Josephson-coupled rotors on two triangles that share a side

Each site has an angle θᵢ of period 2π, with Lᵢ = −i∂/∂θᵢ and θᵢⱼ = θᵢ − θⱼ. Enclose the lowest eigenvalue E₀ of
  (a) H = L₁² + L₂² + L₃² + L₄² − 12 cos θ₁₂ − 16 cos θ₁₃ − 16 cos θ₂₃ − 16 cos θ₂₄ − 12 cos θ₃₄
  (b) H = 2L₁² + L₂² + L₃² + 2L₄² − 12 cos θ₁₂ − 6 cos θ₁₃ − 12 cos θ₂₃ − 6 cos θ₂₄ − 12 cos θ₃₄
  (c) H = L₁² + L₂² + L₃² + L₄² − 30 cos θ₁₂ − 16 cos θ₁₃ − 30 cos θ₂₃ − 16 cos θ₂₄ − 30 cos θ₃₄
  (d) H = L₁² + 2L₂² + 2L₃² + L₄² − 16 cos θ₁₂ − 16 cos θ₁₃ − 8 cos θ₂₃ − 16 cos θ₂₄ − 16 cos θ₃₄

Bounds are rounded outwards (lower ones down, upper ones up). Percentages come from the rounded numbers as printed.

(a) For positive ψ, the least value of Hψ/ψ is a lower bound (Barta). Take ln ψ = cos θ₁₂ + (3/2) cos θ₁₃ + cos θ₂₃ + (3/2) cos θ₂₄ + cos θ₃₄. With aᵢⱼ for its coefficients and sᵢ = Σⱼ aᵢⱼ, Lᵢ²ψ/ψ = Σⱼ aᵢⱼ cos θᵢⱼ − (Σⱼ aᵢⱼ sin θᵢⱼ)², and by Cauchy–Schwarz the square is at most sᵢΣⱼ aᵢⱼ sin²θᵢⱼ. The sites have s = 5/2, 7/2, 7/2, 5/2. For H = Σ CᵢLᵢ² − Σ Jᵢⱼ cos θᵢⱼ, a bond with cosine c then contributes at least −aᵢⱼ(Cᵢsᵢ + Cⱼsⱼ)(1 − c²) − [Jᵢⱼ − aᵢⱼ(Cᵢ + Cⱼ)]c:
  1–2, 3–4: −6(1 − c²) − 10c ≥ −61/6, at c = 5/6
  1–3, 2–4: −9(1 − c²) − 13c ≥ −493/36, at c = 13/18
  2–3: −7(1 − c²) − 14c ≥ −14, at c = 1
Adding the minima, E₀ ≥ −1111/18 ≥ −61.7223.

For an upper bound, take cos¹⁰(θ₁₃/2) cos¹²(θ₂₃/2) cos¹⁰(θ₂₄/2). These bonds form a tree, so their angles are independent. A power n has ⟨cos θ⟩ = n/(n + 1), and adds n²/(8n − 4) to ⟨L²⟩ at each end. A bond outside the tree has the product of these means along its path, as the sines average to 0. So ⟨H⟩ = 2·(25/19) + 2·(36/23) + 2·(25/19) − 12·(10/11)·(12/13) − 16·(10/11) − 16·(12/13) − 16·(10/11) − 12·(12/13)·(10/11) ≤ −55.6064.

Hence −61.7223 ≤ E₀ ≤ −55.6064, a gap of 37% of the trial energy's height above the classical minimum (72 − 55.6064 = 16.3936). Numerically (uncertified) E₀ ≈ −57.8752, so the lower bound has 63% of the slack.

(b) Take ln ψ = cos θ₁₂ + (1/2) cos θ₁₃ + cos θ₂₃ + (1/2) cos θ₂₄ + cos θ₃₄. The sites have s = 3/2, 5/2, 5/2, 3/2. The bonds give
  1–2, 3–4: −(11/2)(1 − c²) − 9c ≥ −101/11, at c = 9/11
  1–3, 2–4: −(11/4)(1 − c²) − (9/2)c ≥ −101/22, at c = 9/11
  2–3: −5(1 − c²) − 10c ≥ −10, at c = 1
Adding the minima, E₀ ≥ −413/11 ≥ −37.5455.

For an upper bound, take cos⁶(θ₁₂/2) cos⁸(θ₂₃/2) cos⁶(θ₃₄/2). So ⟨H⟩ = 3·(9/11) + 2·(16/15) + 3·(9/11) − 12·(6/7) − 6·(6/7)·(8/9) − 12·(8/9) − 6·(8/9)·(6/7) − 12·(6/7) ≤ −33.3385.

Hence −37.5455 ≤ E₀ ≤ −33.3385, a gap of 29% of the trial energy's height above the classical minimum (48 − 33.3385 = 14.6615). Numerically E₀ ≈ −34.5703, so the lower bound has 71% of the slack.

(c) Take ln ψ = 2 cos θ₁₂ + cos θ₁₃ + (3/2) cos θ₂₃ + cos θ₂₄ + 2 cos θ₃₄. The sites have s = 3, 9/2, 9/2, 3. The bonds give
  1–2, 3–4: −15(1 − c²) − 26c ≥ −394/15, at c = 13/15
  1–3, 2–4: −(15/2)(1 − c²) − 14c ≥ −421/30, at c = 14/15
  2–3: −(27/2)(1 − c²) − 27c ≥ −27, at c = 1
Adding the minima, E₀ ≥ −538/5 = −107.6.

For an upper bound, take cos¹²(θ₁₂/2) cos¹⁴(θ₂₃/2) cos¹²(θ₃₄/2). So ⟨H⟩ = 2·(36/23) + 2·(49/27) + 2·(36/23) − 30·(12/13) − 16·(12/13)·(14/15) − 30·(14/15) − 16·(14/15)·(12/13) − 30·(12/13) ≤ −101.0633.

Hence −107.6 ≤ E₀ ≤ −101.0633, a gap of 31% of the trial energy's height above the classical minimum (122 − 101.0633 = 20.9367). Numerically E₀ ≈ −103.5712, so the lower bound has 62% of the slack.

(d) Take ln ψ = cos θ₁₂ + cos θ₁₃ + (1/2) cos θ₂₃ + cos θ₂₄ + cos θ₃₄. The sites have s = 2, 5/2, 5/2, 2. The bonds give
  1–2, 1–3, 2–4, 3–4: −7(1 − c²) − 13c ≥ −365/28, at c = 13/14
  2–3: −5(1 − c²) − 6c ≥ −34/5, at c = 3/5
Adding the minima, E₀ ≥ −2063/35 ≥ −58.9429.

For an upper bound, take cos⁸(θ₁₂/2) cos⁸(θ₁₃/2) cos⁸(θ₂₄/2). So ⟨H⟩ = 3·(16/15) + 3·(16/15) + 3·(16/15) − 16·(8/9) − 16·(8/9) − 8·(8/9)·(8/9) − 16·(8/9) − 16·(8/9)·(8/9)·(8/9) ≤ −50.6249.

Hence −58.9429 ≤ E₀ ≤ −50.6249, a gap of 39% of the trial energy's height above the classical minimum (72 − 50.6249 = 21.3751). Numerically E₀ ≈ −54.7158, so the lower bound has 51% of the slack.